Delsarte–Yudin and Cohn–Woo three-point bounds for 19 axes on ℝP⁵ with the softened repulsion 1/(r² + 0.25)²

N = 19 undirected axes in ℝ⁶ act as classical particles. Two at an angle θ have the distance r = sin θ. The energy E sums 1/(r² + 0.25)² over all 171 pairs, and E₀ is its minimum.

Bounds are rounded outwards (lower ones down, upper ones up). The percentages that pairs and triples leave or close come from the printed bounds.

With t = cos²θ, a pair has f(t) = 1/(1.25 − t)². The zonal polynomials of ℝP⁵ are P₁ = (6t − 1)/5, P₂ = (80t² − 48t + 3)/35, P₃ = (112t³ − 120t² + 30t − 1)/21, P₄ = (2304t⁴ − 3584t³ + 1680t² − 240t + 5)/165, … By the addition theorem, each structure factor S_k = 1 + (2/19) Σ_pairs P_k(t) is a sum of squares. For h = Σ c_k P_k,
E = 180.5 c₀ − 9.5 h(1) + Σ_pairs (f − h) + 9.5 Σ_(k≥1) c_k S_k,
so E₀ ≥ 180.5 c₀ − 9.5 h(1) if h ≤ f and c₁, c₂, … ≥ 0.

Where should h touch f? The uniform moments are ⟨t^j⟩ = 1/6, 1/16, … If S₁ to S_m vanished, a particle's 18 partners would have Σ t^j = 19⟨t^j⟩ − 1 = 13/6, 3/16, … up to j = m. Rule m, the Gauss or Radau quadrature for these sums, puts w partners at each root t of a polynomial. As f's derivatives are nonnegative, its Hermite interpolant there is an h ≤ f. Each has c_k ≥ 0, and proves E₀ ≥ 9.5 Σ w f. The last column is the rule's own 1 + Σ w P_(m+1)(t), which no real configuration can make negative. All entries are calculated from the unrounded t and w.
m | polynomial | t (w) | f(t) | lower bound | S_(m+1)
1 | 108t − 13 | 0.120 (18) | 0.7837 | 134.005 | 0.17
At m = 2 the rule needs w = −7.0 at t = 0. Rule 1 has S₃ = 1.9, S₄ = 0.42, S₅ = 1.2, S₆ = 1.1, S₇ = 0.81, and nothing negative up to k = 12, so by duality those degrees add nothing.

The tangent at t = 0.12 is, to 5 decimals,
h = 0.78315 + 1.3861(t − 0.12)
= 0.61681 + 1.3861t
= 0.84783 + 1.15508 P₁.
Here f − h = (t − 0.12)² f⁽²⁾(ξ)/2 ≥ 0, h(1) = 2.00291 and E₀ ≥ 134.00.

Rule 1 needs equiangular axes with Σ_z (x·z)(z·y) = (19/6) x·y. Among the 17 triangles on a pair, positive minus negative products of cosines would number (7/6)/√t = 3.3627, so 10.181 would be positive, which isn't an integer. About one particle, each of its partners would see others at azimuthal cosines 0.258 (×10.181), −0.531 (×6.819), so (from the unrounded values) their structure factors on S⁴ would start 0, 0, 0.27, 0.12, 2.41, 1.66, −0.13, first negative at k = 7.

For three distinct particles x, y, z let u = x·y, v = x·z, p = y·z − uv and q = (1 − u²)(1 − v²). The zonal polynomials of the azimuths about x become Q₀ = 1, Q₁ = p, Q₂ = (5p² − q)/4, Q₃ = (7p³ − 3pq)/4, Q₄ = (21p⁴ − 14p²q + q²)/8, Q₅ = (33p⁵ − 30p³q + 5pq²)/8, … Averaged over triples, for i, j of the parity of k, M_k[i, j] = 17⟨u^i v^j Q_k⟩ + ⟨u^(i+j) (1 − u²)^k⟩ is positive semidefinite, by the same addition theorem, and the Gram determinant requires q ≥ p². A semidefinite program adds this up to total degree D, and interval arithmetic verifies its bound.
D | moments | nearest shells t (w) with w > 0.06, uncertified | lower bound | seconds
8 | 14 | 0.12 (18) | no gain | 0.3
12 | 33 | 0.12 (18) | no gain | 0.6
16 | 63 | 0 (0.6), 0.12 (7), 0.13 (10.4) | 134.144 | 2.0
20 | 107 | 0.01 (0.6), 0.12 (17.4) | 134.145 | 4.5

The best of 1000 numerical descents has, numerically, 2 kinds of site (16 + 3). Its pairs lie at t = 0 (×3), 0.062 (×24), 1/9 (×72), 0.146 (×48), 0.174 (×24), where f = 0.6400, 0.7089, 0.7710, 0.8201, 0.8636 (at the unrounded t). Its verified energy gives 134.145 ≤ E₀ ≤ 134.535. Random positions average 170.50, so the correlation energy (the amount that the upper bound saves) is 35.97. Pairs alone leave 1.5% of the correlation energy. Triples close 0% of that at D = 8, 0% at D = 12, 26.2% at D = 16 and 26.4% at D = 20, leaving 1.1%.

At D = 16 the gain over pairs (uncertified) falls to 59% without M₁ and 79% without M₂. It stays above 95% without any one of q ≥ p², M₀, M₃, M₄ and M₅. These tests don't cover the other constraints. At D = 20, S₁ to S₃ are 0, 0.19, 1.9 in the relaxed optimum (where 0 means under 10⁻⁴) and 0.010, 0.22, 1.8 in the trial. On the trial, the certificate's slack comes from M₁ (29%), M₇ (26%), M₂ (23%), penalized triangles (17%) and smaller terms (5%).